How much do the electrons of U⁵⁴⁺ repel?

U⁵⁴⁺ (strontium-like uranium) has 38 electrons and a fixed nucleus, with H = Σᵢ(−½∇ᵢ² − 92/rᵢ) + W (continuum, nonrelativistic, atomic units), where W sums 1/rᵢⱼ over 703 pairs. Bound ⟨W⟩ and ⟨Σ1/rᵢ⟩ in an exact ground state, of energy E.

Bounds are rounded outwards (lower ones down, upper ones up). The gap and percentages come from the printed numbers.

The Hartree–Fock determinant [Kr] 4d² ³F gives E ≤ −23462. So for any number t, a lower bound L on H + tW gives, in the ground state, t⟨W⟩ ≥ L − E ≥ L + 23462. Smearing the 38 electrons to Gaussians of width s lowers their repulsion, and their difference from a screening charge (charges q shaped like exp(−r²/a²)) has a positive Coulomb energy. Dropping that square gives Onsager's inequality W ≥ Σᵢu(rᵢ) − D, with u(r) = maxₛ[Σq erf(r/√(a² + s²))/r − 1/(√(2π)s)] and D = ΣΣqq′/√(π(a² + a′²)). That leaves independent electrons, whose lowest levels we add up. At t = 0, (q, a) = (1.7, 0.016), (5.3, 0.043), (16.8, 0.11), (14.2, 0.27) gives D ≤ 4351.04 (the unrounded sum of self-energies near 72.1, 261, 1024, 298 and cross terms near 222, 290, 101, 851, 311, 923). At a few radii, with one term for each Gaussian and the smeared electron's self-energy last, adding the terms as rounded:

r | best s | u(r) | screened charge 92 − ru
0.01 | 0.011 | 91 + 132 + 171 + 59 − 36 = 417 | 87.8
0.02 | 0.014 | 69 + 124 + 169 + 59 − 28 = 393 | 84.1
0.05 | 0.023 | 33.6 + 90.4 + 158.2 + 58.5 − 17.3 = 323.4 | 75.8
0.1 | 0.037 | 17.0 + 52.3 + 130.5 + 56.3 − 10.8 = 245.3 | 67.5
0.2 | 0.068 | 8.5 + 26.5 + 81.6 + 49.0 − 5.9 = 159.7 | 60.1
0.5 | 0.19 | 3.40 + 10.60 + 33.56 + 27.49 − 2.10 = 72.95 | 55.5

Lower bounds on the filled levels of −½∇² − 92/r + u are 1s² −3830.70, 2s² −759.38, 2p⁶ −740.31, 3s² −269.25, 3p⁶ −260.01, 3d¹⁰ −242.66, 4s² −131.01, 4p⁶ −126.73, 4d² −119.03, so E ≥ −19407.64 − 4351.04 ≥ −23759. That gap, 297 or 1.3% of the upper bound's size, gets divided by t, so t can't be small, while a large t distorts the atom.

The ground state's kinetic energy is |E| (virial theorem), so rescaling it gives the sharper 2|E| − t⟨W⟩ ≤ 2√(|E||L|). As |E| − √(|E||L|) grows with |E| here, 23462 may stand for |E|. The table shows both versions.

t | L | ⟨W⟩, plain | ⟨W⟩, rescaled
−1 | −28037 | ≤ 4575 | ≤ 4372
−0.95 | −27808 | ≤ 4575 | ≤ 4381
−0.7 | −26684 | ≤ 4603 | ≤ 4455
−0.5 | −25814 | ≤ 4704 | ≤ 4592
−0.2 | −24561 | ≤ 5495 | ≤ 5433
0.2 | −22986 | ≥ 2380 | ≥ 2392
0.5 | −21880 | ≥ 3164 | ≥ 3219
0.7 | −21178 | ≥ 3262 | ≥ 3346
1 | −20184 | ≥ 3278 | ≥ 3401
1.5 | −18695 | ≥ 3178 | ≥ 3358
2 | −17496 | ≥ 2983 | ≥ 3201

At t = −1, the repulsion is gone, and L = −92²(2/2 + 8/8 + 18/18 + 10/32). Hence ⟨W⟩ ≤ 2(23462 − √(23462 × 28037))/(−1) ≤ 4372.

At t = 1, with u and D multiplied by 2, (q, a) = (1.9, 0.017), (6.1, 0.049), (17.1, 0.14), (12.9, 0.4) gives 2D ≤ 7138.54 (the unrounded sum of self-energies near 169, 606, 1666, 332 and cross terms near 504, 520, 138, 1587, 441, 1175) and, per electron, the lower bounds 1s² −3520.26, 2s² −532.52, 2p⁶ −499.75, 3s² −117.94, 3p⁶ −104.28, 3d¹⁰ −78.37, 4s² −34.96, 4p⁶ −30.25, 4d² −22.13, so H + tW ≥ −13045.00 − 7138.54 ≥ −20184. Hence ⟨W⟩ ≥ 2(23462 − √(23462 × 20184))/1 ≥ 3401.

So 3401 ≤ ⟨W⟩ ≤ 4372, around the determinant's 4188. The width is 23% of that value and 3.3 times the energy gap, and rescaling removed 25% of the plain interval. The virial theorem also gives 92⟨Σ1/rᵢ⟩ = ⟨W⟩ + 2|E|, so ⟨Σ1/rᵢ⟩ is between (3401 + 46924)/92 ≥ 547 and (4372 + 47518)/92 ≤ 565. The determinant has 2 × 91.4 + 2 × 21.7 + 6 × 21.8 + 2 × 8.7 + 6 × 8.7 + 10 × 8.6 + 2 × 4.4 + 6 × 4.3 + 2 × 4.3 ≈ 556, subshell by subshell. The ratio of repulsion to nuclear attraction, ⟨W⟩/(⟨W⟩ + 2|E|), lies between 0.066 and 0.086.